25 free fermions in a floor plan of six rectangles

· A B C
· D · ·
E F · ·

The lettered columns are 2, 2, 1 and 2 wide, and the rows, from the top, 2, 1 and 1 high. Spinless fermions fill the lowest 25 levels λₙ of the continuum −∇² in their union, which has hard walls. Bound each level and the total energy. What would spin change?

Bounds are rounded outwards (lower ones down, upper ones up). Gaps and percentages come from the printed bounds.

With area 16, the Li–Yau bound on the sum is 2π×25²/16 ≥ 245.4. Cutting the region into rectangles, and freeing each side that isn't entirely wall, lowers every level. A rectangle's levels are π² times the sum of (half-waves/length)² along x and y:

piece | size | hard on | levels/π²
AD | 2×3 | left, top | (1/4)² + (1/6)² = 13/144; (1/4)² + (1/2)² = 5/16; (3/4)² + (1/6)² = 85/144; (1/4)² + (5/6)² = 109/144; (3/4)² + (1/2)² = 13/16; (3/4)² + (5/6)² = 181/144; (1/4)² + (7/6)² = 205/144; (5/4)² + (1/6)² = 229/144; (5/4)² + (1/2)² = 29/16; (3/4)² + (7/6)² = 277/144; (5/4)² + (5/6)² = 325/144; (1/4)² + (3/2)² = 37/16; too high: (3/4)² + (3/2)² = 45/16
BC | 3×2 | right, bottom, top | (1/6)² + (1/2)² = 5/18; (1/2)² + (1/2)² = 1/2; (5/6)² + (1/2)² = 17/18; (1/6)² + 1 = 37/36; (1/2)² + 1 = 5/4; (7/6)² + (1/2)² = 29/18; (5/6)² + 1 = 61/36; (1/6)² + (3/2)² = 41/18; too high: (7/6)² + 1 = 85/36
E | 2×1 | left, bottom, top | (1/4)² + 1 = 17/16; (3/4)² + 1 = 25/16; too high: (5/4)² + 1 = 41/16
F | 2×1 | right, bottom | (1/4)² + (1/2)² = 5/16; (3/4)² + (1/2)² = 13/16; (5/4)² + (1/2)² = 29/16; (1/4)² + (3/2)² = 37/16; too high: (3/4)² + (3/2)² = 45/16

Hard partitions raise every level:

piece | size | levels/π²
ABC | 5×2 | (1/5)² + (1/2)² = 29/100; (2/5)² + (1/2)² = 41/100; (3/5)² + (1/2)² = 61/100; (4/5)² + (1/2)² = 89/100; (1/5)² + 1 = 26/25; (2/5)² + 1 = 29/25; 1 + (1/2)² = 5/4; (3/5)² + 1 = 34/25; (4/5)² + 1 = 41/25; (6/5)² + (1/2)² = 169/100; 1 + 1 = 2; (7/5)² + (1/2)² = 221/100; (1/5)² + (3/2)² = 229/100; (2/5)² + (3/2)² = 241/100; (6/5)² + 1 = 61/25; (3/5)² + (3/2)² = 261/100; (8/5)² + (1/2)² = 281/100; too high: (4/5)² + (3/2)² = 289/100
DF | 2×2 | (1/2)² + (1/2)² = 1/2; (1/2)² + 1 = 5/4; 1 + (1/2)² = 5/4; 1 + 1 = 2; (1/2)² + (3/2)² = 5/2; (3/2)² + (1/2)² = 5/2; too high: 1 + (3/2)² = 13/4
E | 2×1 | (1/2)² + 1 = 5/4; 1 + 1 = 2; too high: (3/2)² + 1 = 13/4

Crouzeix–Raviart levels μₙ on triangles of diameter at most h give 1/λₙ ≤ 1/μₙ + (0.1893h)² (Liu). This proves λ₂₇ ≥ 26.9, which lets the Lehmann–Goerisch method turn 26 piecewise polynomial Ritz functions into lower bounds. Level by level, there are four lower bounds and two upper ones:

n | ≥ cut | ≥ enclosing 7×4 box | ≥ Liu | ≥ Lehmann | ≤ Ritz | ≤ partitioned
1 | 0.89 | 0.81 | 2.34 | 2.3606 | 2.3607 | 2.87
2 | 2.74 | 1.42 | 3.33 | 3.3447 | 3.3448 | 4.05
3 | 3.08 | 2.42 | 4.27 | 4.3006 | 4.3007 | 4.94
4 | 3.08 | 2.66 | 5.73 | 5.7741 | 5.7742 | 6.03
5 | 4.93 | 3.27 | 7.41 | 7.4846 | 7.4847 | 8.79
6 | 5.82 | 3.83 | 8.36 | 8.4433 | 8.4434 | 10.27
7 | 7.47 | 4.28 | 9.94 | 10.0750 | 10.0751 | 11.45
8 | 8.01 | 5.65 | 10.20 | 10.3011 | 10.3012 | 12.34
9 | 8.01 | 5.69 | 11.06 | 11.1697 | 11.1698 | 12.34
10 | 9.32 | 5.75 | 11.81 | 11.9480 | 11.9482 | 12.34
11 | 10.14 | 6.35 | 12.17 | 12.3187 | 12.3189 | 12.34
12 | 10.48 | 7.36 | 12.93 | 13.1100 | 13.1102 | 13.43
13 | 12.33 | 7.50 | 13.92 | 14.1322 | 14.1323 | 16.19
14 | 12.40 | 7.86 | 15.56 | 15.7960 | 15.7962 | 16.68
15 | 14.05 | 8.77 | 16.28 | 16.5170 | 16.5174 | 19.74
16 | 15.42 | 9.71 | 17.40 | 17.7063 | 17.7066 | 19.74
17 | 15.69 | 10.07 | 17.60 | 17.8941 | 17.8945 | 19.74
18 | 15.90 | 10.48 | 19.35 | 19.7391 | 19.7393 | 21.82
19 | 16.72 | 10.58 | 20.86 | 21.2516 | 21.2537 | 22.61
20 | 17.88 | 10.67 | 21.73 | 22.1829 | 22.1851 | 23.79
21 | 17.88 | 11.68 | 22.04 | 22.4852 | 22.4890 | 24.09
22 | 18.98 | 12.33 | 22.87 | 23.4122 | 23.4151 | 24.68
23 | 22.27 | 12.80 | 23.09 | 23.5383 | 23.5456 | 24.68
24 | 22.48 | 13.09 | 24.19 | 24.6928 | 24.7021 | 25.76
25 | 22.82 | 13.50 | 25.10 | 25.6629 | 25.6833 | 27.74

Below, bracketing sums the cut and partitioned columns, and the finer Liu row and the last row sum theirs. The other rows are separate runs. Rows with a polynomial degree use Lehmann–Goerisch and Ritz, on meshes that are plain or graded towards the re-entrant corners. Liu's totals are compared with the last upper bound.

method | size | total ≥ | total ≤ | gap/upper | time
bracketing | 4 and 3 pieces | 298 | 399 | 25% | –
Liu, h = 0.50 | 506 edges | 290.0 | – | 21% | 60 ms
Liu, h = 0.13 | 8360 edges | 359.5 | – | 1.7% | 1.0 s
degree 2 | 155 functions | no bound, as Ritz value 26 is 30.07 | 397.7 | – | 8 ms
degree 3 | 364 functions | 339 | 369 | 8.1% | 30 ms
degree 3, graded | 586 functions | 346 | 368 | 6.0% | 40 ms
degree 5, graded | 2306 functions | 365.641 | 365.693 | 0.014% | 0.1 s

With spin ½, the 25 particles can share orbitals.

up, down | lower | upper | share of the polarized energy
24, 1 | 342.33 | 342.37 | 94%
23, 2 | 320.99 | 321.02 | 88%
22, 3 | 301.75 | 301.77 | 83%
21, 4 | 284.11 | 284.13 | 78%
20, 5 | 269.11 | 269.13 | 74%
19, 6 | 255.37 | 255.39 | 70%
18, 7 | 244.19 | 244.21 | 67%
17, 8 | 234.76 | 234.77 | 64%
16, 9 | 228.03 | 228.04 | 62%
15, 10 | 222.27 | 222.29 | 61%
14, 11 | 218.07 | 218.09 | 60%
13, 12 | 215.39 | 215.40 | 59%